Relaxation rate of a kinetically constrained three-state chain

In equilibrium the sites of an infinite chain independently hold 0, 1 or 2, with probabilities 1/6, 1/2 and 1/3. Site i is redrawn at rate 1 in the surroundings 0·1, 0·2, 1·1, 2·1 and at rate 2 in the surroundings 0·0 (the dot is site i), and is frozen otherwise. Bound the generator's gap Δ.

All bounds are rounded outwards (lower ones down, upper ones up). The percentage width comes from the printed bounds.

Minus the generator is H = Σhᵢ, where hᵢ = g(1 − average over site i), and the rate g depends on the context, which is written with a dot for that site. A site with 1 on its right is always mobile, so that string can spread to free any site, and only constants are invariant.

On 2 free sites (in parentheses) between fixed ones, the slowest blocks of H are
0(00,01,02,10,11,12,20,21,22)0: [[20,−6,−4,−6,0,0,−4,0,0], [−2,11,−4,0,−3,0,0,−2,0], [−2,−6,13,0,0,−3,0,0,−2], [−2,0,0,6,0,0,−4,0,0], [0,−1,0,0,3,0,0,−2,0], [0,0,−1,0,0,3,0,0,−2], [−2,0,0,−6,0,0,8,0,0], [0,−1,0,0,−3,0,0,4,0], [0,0,−1,0,0,−3,0,0,4]]/6, characteristic polynomial x(x − 1)²(x − 2)(3x² − 9x + 1)(18x³ − 90x² + 89x − 12), eigenvalues 0, (9 − √69)/6, 0.160, 1 (×2), 1.12, …
0(00,01,02,10,11,12,20,21,22)2: [[15,−3,−2,−6,0,0,−4,0,0], [−1,8,−2,0,−3,0,0,−2,0], [−1,−3,9,0,0,−3,0,0,−2], [−2,0,0,6,0,0,−4,0,0], [0,−1,0,0,3,0,0,−2,0], [0,0,−1,0,0,3,0,0,−2], [−2,0,0,−6,0,0,8,0,0], [0,−1,0,0,−3,0,0,4,0], [0,0,−1,0,0,−3,0,0,4]]/6, characteristic polynomial x(x − 1)²(x − 2)(6x² − 12x + 1)(36x³ − 144x² + 125x − 12), eigenvalues 0, (6 − √30)/6, 0.109, 1 (×2), 1.09, …

Upper bounds. A test function Σₓe^(ikx)uₓ gives Δ ≤ f/S, its Dirichlet form over its variance, per site. Below, [w] is 1 where the string w occurs and 0 elsewhere. For u = [222] at k = 0, f sums probability × rate × |change|² over one direction of each move that contributes: 0(2→0)22 1/162 × 1/6 × 1; 0(2→1)22 1/162 × 1/2 × 1; 22(2→0)1 1/54 × 1/6 × 1; 22(2→1)1 1/54 × 1/2 × 1. S is the Fourier sum of the covariances at all distances. The best few distinct bounds from each length of string, with k the best multiple of π/2 or π/3 for each u:
u | mean | covariance at distance 0, 1, … | k | S | f | Δ ≤
[0] | 1/6 | 5/36 | 0 | 5/36 | 55/648 | 11/18
[12] | 1/6 | 5/36, −1/36 | π | 7/36 | 5/72 | 5/14
[22] | 1/9 | 8/81, 2/81 | 0 | 4/27 | 4/81 | 1/3
[122] | 1/18 | 17/324, −1/324, −1/324 | π/2 | 19/324 | 5/216 | 15/38
[222] | 1/27 | 26/729, 8/729, 2/729 | 0 | 46/729 | 4/243 | 6/23
Optimizing u on 1, 2, 3, 4, 5 sites (2, 6, 18, 54, 162 parameters, 0.1 s) gives Δ ≤ 11/18, 0.225, 0.146, 0.115, 0.0948 at k = 0, π, π, 0, 0.

Lower bounds. Let εₘ be the least nonzero level of m consecutive terms with the worst fixed boundary. Terms more than 1 apart commute, so their products are ≥ 0, and ‖h‖ ≤ 2. Squaring the block and adding its translates, as Knabe did, then gives Δ ≥ (mεₘ − 2)/(m − 1), which no length below makes positive. More flexibly, a semidefinite program makes Σᵢⱼhᵢhⱼ/(m − |i − j|) − γΣhᵢ/m + Y⊗1 − 1⊗Y ≥ 0 on the block, where Y acts on the excited states of m − 1 terms, within each class of strings that they connect. Over all translates Y cancels and only distant products are missing, so H² ≥ γH and Δ ≥ γ.
m | largest matrix | εₘ ≥ | that boundary | unknowns in Y | γ | seconds
2 | 9 | 0.0871 | 0…2 | 15 | fails (≈ −1.5) | 0.03
3 | 27 | 0.0147 | 1…2 | 220 | fails (≈ −0.063) | 0.09
4 | 81 | 0.0120 | 1…2 | 2767 | 0.00348 | 9
5 | 243 | 0.00855 | 0…2 | – | not run | 0.3

What mattered at m = 4. Each version of that inequality is limited by a worst block state (uncertified), whose products at distance 0, 1, … add up to about the best γ, in units of its energy. With Y = 0 it has 1, 15, 50, 34% of its energy on successive terms (averaged over degenerate states), whereas Y forces equal shares.
version | % of its energy in the leading contexts | products by distance | γ
Y = 0 | 0·0: 78, 0·1: 10, 1·1: 5, 2·1: 4, the rest: 3 | 1.779, −2.363, 0.082, 0.003 | none
no products beyond distance 1 | 0·2: 74, 0·0: 15, 1·1: 5, 0·1: 3, the rest: 3 | 1.148, −1.319 | none
full | 0·2: 84, 0·0: 9, 1·1: 3, 2·1: 3, the rest: 1 | 1.0910, −1.2106, 0.1138, 0.0093 | 0.00348

So 0.00348 ≤ Δ ≤ 0.0948, a width of 96% of the upper bound.